Lattice gas on the edge-centred cubic lattice, with V₁, V₃, ε_A and ε_B

The infinite edge-centred cubic lattice consists of the integer points (x, y, z) with no odd coordinate (type A) or one (type B), with metric R² = x² + y² + z². Each site has an occupation n = 0 or 1, and H = Σ V nᵢnⱼ, counting each pair once, with couplings labelled by symmetry class. A particle also costs ε_A on type A and ε_B on type B.

class | R² | example | pairs per site
1 | 1 | (0,0,0) to (1,0,0), A–B | 3/2
3 | 4 | (0,1,0) to (2,1,0), B–B, no site at its midpoint | 3/2

Bound the least energy per site E₀ at each density θ from 0 to 1, for (V₁, V₃, ε_A, ε_B) = (8, 6, 0, 5), (4, 1, 3, 0) and (6, 1, 0, 5).

With spatial averages θ = ⟨n⟩ and P = ⟨nᵢnⱼ⟩, the energy per site is E = (3/2)V₁P₁ + (3/2)V₃P₃ + (1/4)ε_A θ_A + (3/4)ε_B θ_B. An inequality that holds in every state of a small cluster can be averaged over all the cluster's symmetry images. That makes it a linear constraint on these moments in any configuration, periodic or not. Below, a, b, c, … are the values on a cluster's sites, in order, and brackets give the classes of their pairs. Coexisting domains of two structures attain the chord between their points (θ, E). Kanamori's method proves a chord to be E₀ by writing E minus the chord as a sum of nonnegative terms. Overall θ = (θ_A + 3θ_B)/4.

For (8, 6, 0, 5), E = (15/4)θ_B + 12P₁ + 9P₃. A search of periodic cells suggests these structures, with moments (θ_A, θ_B, P₁, P₃):
I: the empty lattice; (0, 0, 0, 0); θ = 0, E = 0
II: particles on type A and vacancies on type B; (1, 0, 0, 0); θ = 1/4, E = 0
III: particles only at (0,0,0), (2,1,0), (1,2,0), (2,0,1), (0,2,1), (1,0,2), (0,1,2), with periods (2,2,2), (2,−2,2), (−2,2,2) (16-site cell, space group Im-3m); (1/4, 1/2, 0, 0); θ = 7/16, E = 15/8
IV: vacancies only at (0,0,0), (2,1,0), (1,2,0), (2,0,1), (0,2,1), (1,0,2), (0,1,2), with periods (2,2,2), (2,−2,2), (−2,2,2) (16-site cell, space group Im-3m); (3/4, 1/2, 1/4, 0); θ = 9/16, E = 39/8
V: vacancies on type A and particles on type B; (0, 1, 0, 1); θ = 3/4, E = 51/4
VI: the full lattice; (1, 1, 1, 1); θ = 1, E = 99/4

Chord I–II is exact, as E = (15/4)θ_B + 12P₁ + 9P₃ ≥ 0.
On the 5-site cluster a (2,0,0), b (1,0,0), c (0,0,0), d (0,1,0), e (2,1,0) [types ABABB; ab, bc, cd, ea in class 1; de in 3], one of a ≠ b, b ≠ c, c ≠ d, d ≠ e, e ≠ a must fail. Their failure rates obey 4(1 − θ_A − θ_B + 2P₁) + (1 − 2θ_B + 2P₃) ≥ 1, or L₁ = 2 − 2θ_A − 3θ_B + 4P₁ + P₃ ≥ 0.
Chord II–III is exact, as E − (10θ − 5/2) = (5/4)L₁ + 7P₁ + (31/4)P₃ ≥ 0.
On (0,1,0), (2,1,0) [types BB; in class 3], L₂ = ⟨(1−a)(1−b)⟩ = 1 − 2θ_B + P₃ ≥ 0.
Chord III–IV is exact, as E − (24θ − 69/8) = 3L₁ + (21/8)L₂ + (27/8)P₃ ≥ 0.
On (0,0,0), (1,0,0) [types AB; in class 1], L₃ = ⟨(1−a)(1−b)⟩ = 1 − θ_A − θ_B + P₁ ≥ 0.
Chord IV–V is exact, as E − (42θ − 75/4) = (3/4)L₁ + (33/4)L₂ + 9L₃ ≥ 0.
Chord V–VI is exact, as E − (48θ − 93/4) = 9L₂ + 12L₃ + (9/4)(1 − θ_B) ≥ 0.

So at chemical potential μ the ground state has θ = 1/4 for 0 < μ < 10, θ = 7/16 for 10 < μ < 24, θ = 9/16 for 24 < μ < 42 and θ = 3/4 for 42 < μ < 48. A linear program at fixed θ also bounds E₀, starting from the range that the one-site moments leave each term alone (Fréchet's inequalities). The table gives its bound at the θ of II, III, IV and V as larger clusters are admitted, and the worst gap there, relative to the 993/256 by which IV beats a random arrangement with the same θ, which has E = 2241/256.

θ | 1/4 | 7/16 | 9/16 | 3/4 | gap
each term alone (Fréchet) | 0 | 45/32 | 147/32 | 51/4 | 12%
plus L on ≤ 5 sites | 0 | 15/8 | 39/8 | 51/4 | 0

For (4, 1, 3, 0), E = (3/4)θ_A + 6P₁ + (3/2)P₃. The candidates are:
I: θ = 0, E = 0
VII: particles only where x − y − z ≡ 1 mod 4 (8-site cell, space group R-3m); (0, 1/2, 0, 0); θ = 3/8, E = 0
III: θ = 7/16, E = 3/16
V: θ = 3/4, E = 3/2
VI: θ = 1, E = 33/4

Chord I–VII is exact, as E = (3/4)θ_A + 6P₁ + (3/2)P₃ ≥ 0.
Chord VII–III is exact, as E − (3θ − 9/8) = (9/8)L₂ + 6P₁ + (3/8)P₃ ≥ 0.
Chord III–V is exact, as E − ((21/5)θ − 33/20) = (3/20)L₁ + (27/20)L₂ + (27/5)P₁ ≥ 0.
Chord V–VI is exact, as E − (27θ − 75/4) = (3/2)L₂ + 6L₃ + (45/4)(1 − θ_B) ≥ 0.
So θ = 3/8 for 0 < μ < 3, θ = 7/16 for 3 < μ < 21/5 and θ = 3/4 for 21/5 < μ < 27.

For (6, 1, 0, 5), E = (15/4)θ_B + 9P₁ + (3/2)P₃. The candidates are:
I: θ = 0, E = 0
II: θ = 1/4, E = 0
III: θ = 7/16, E = 15/8
V: θ = 3/4, E = 21/4
VI: θ = 1, E = 57/4

Chord I–II is exact, as E = (15/4)θ_B + 9P₁ + (3/2)P₃ ≥ 0.
Chord II–III is exact, as E − (10θ − 5/2) = (5/4)L₁ + 4P₁ + (1/4)P₃ ≥ 0.
Chord III–V is exact, as E − ((54/5)θ − 57/20) = (27/20)L₁ + (3/20)L₂ + (18/5)P₁ ≥ 0.
Chord V–VI is exact, as E − (36θ − 87/4) = (3/2)L₂ + 9L₃ + (45/4)(1 − θ_B) ≥ 0.
So θ = 1/4 for 0 < μ < 10, θ = 7/16 for 10 < μ < 54/5 and θ = 3/4 for 54/5 < μ < 36.

The searches whose results were kept took 0.5 s.